Barta's bound for the Heisenberg model on a 13-site fragment of the simple cubic lattice

For 13 spins 1/2, H = Σ Sᵢ·Sⱼ over 18 bonds: 1–3, 1–5, 2–3, 2–6, 3–7, 4–5, 4–6, 5–7, 6–7, 7–8, 7–9, 7–11, 8–10, 8–12, 9–10, 9–13, 11–12, 11–13. Bound the lowest energy E with total Sᶻ = 1/2, and the step from E to the lowest energy with Sᶻ = 3/2.

Bounds are rounded outwards (lower ones down, upper ones up) unless marked “about”. Errors and the step's range come from the printed bounds.

Rotating the sublattice {3,5,6,8,9,11} by π about z (Marshall) makes every exchange element −1/2, so E ≥ min Hψ/ψ for any ψ > 0 on the 1716 configurations with 6 spins down. By Lieb–Mattis the ground state has spin (7 − 6)/2 = 1/2, so E is its energy. If a counts antiparallel bonds, ψ = 1 has Hψ/ψ = 4.5 − a. As a is at most 18 and averages 18×2×6×7/(13×12) = 126/13, −13.5 ≤ E ≤ −5.192.

Take ψ = tᵃ with t = 1.27. Exchanging an antiparallel bond's spins adds −½t^(the change in a) to the diagonal energy. The worst configuration at each a:
a | configurations | down spins of the worst | Hψ/ψ
18 | 1 | {3,5,6,8,9,11} | −4.5 − ½(12t⁻³ + 6t⁻⁷) ≥ −7.993
16 | 6 | {1,2,4,7,10,12} | −3.5 − ½(2t⁻¹ + 8t⁻³ + 2t⁻⁵ + 4t⁻⁷) ≥ −6.919
15 | 20 | {1,2,4,8,9,11} | −3 − ½(9t⁻¹ + 6t⁻³) ≥ −8.008
14 | 18 | {1,2,4,7,8,9} | −2.5 − ½(3t + 2t⁻¹ + 9t⁻³) ≥ −7.390
13 | 78 | {1,2,7,8,9,11} | −2 − ½(2t + 9t⁻¹ + 2t⁻³) ≥ −7.302
12 | 169 | {3,4,7,8,9,11} | −1.5 − ½(2t³ + 2t + 8t⁻¹) ≥ −7.968
11 | 252 | {3,5…9} | −1 − ½(t⁷ + 2t + 8t⁻¹) ≥ −8.084
10 | 378 | {2,3,5,7,8,9} | −0.5 − ½(t⁵ + t³ + 5t + 3t⁻¹) ≥ −7.533
9 | 312 | {1,2,4,8,10,12} | −½(t⁷ + 2t³ + 6t⁻¹) ≥ −7.075
8 | 243 | {1,3,5,7,8,9} | 0.5 − ½(2t⁵ + 2t³ + 2t + 2t⁻¹) ≥ −6.910
7 | 198 | {1,3,5,7,8,10} | 1 − ½(5t³ + 2t) ≥ −5.391
6 | 33 | {1,2,3,8,10,12} | 1.5 − ½(2t⁵ + 4t³) ≥ −5.901
5 | 6 | {1,2,3,5,6,7} | 2 − ½(3t³ + 2t) ≥ −2.343
3 | 2 | {1…6} | 3 − ½(3t³) ≥ −0.073
So E ≥ −8.084. Raising t worsens the row a = 11, and lowering it a = 15. Numerically, those values of a hold 14% and 25% of the true state's weight.

For comparison, H is the sum of the stars of 3 bonds around {3,5,6,8,9,11}, with the minima −(3 + 2)/4, so E ≥ −6×1.25 = −7.5.

The eigenvector certifies −6.93301 ≤ E ≤ −6.93300. Barta's and Rayleigh's bounds, each optimized, with parameters counted after symmetry and errors relative to that upper end:
  tᵃ (1 parameter): −8.033 (16%) and −6.583 (5.0%)
  a factor per bond and site (4 parameters): −7.310 (5.4%) and −6.782 (2.2%)
  + pairs at distance 2 (7 parameters): −7.225 (4.2%) and −6.847 (1.2%)
  + all pairs (8 parameters): −7.203 (3.9%) and −6.901 (0.46%)
Rayleigh's best t is about 1.398, and at its unrounded value Barta's bound is about −10.5.

With 5 spins down, such functions give [−6.516, −6.179]. So by them alone the step lies between −6.516 + 6.901 = 0.385 and −6.179 + 7.203 = 1.024. That sector's eigenvector certifies [−6.19991, −6.19990], and the two eigenvectors narrow the difference to [0.73309, 0.73311].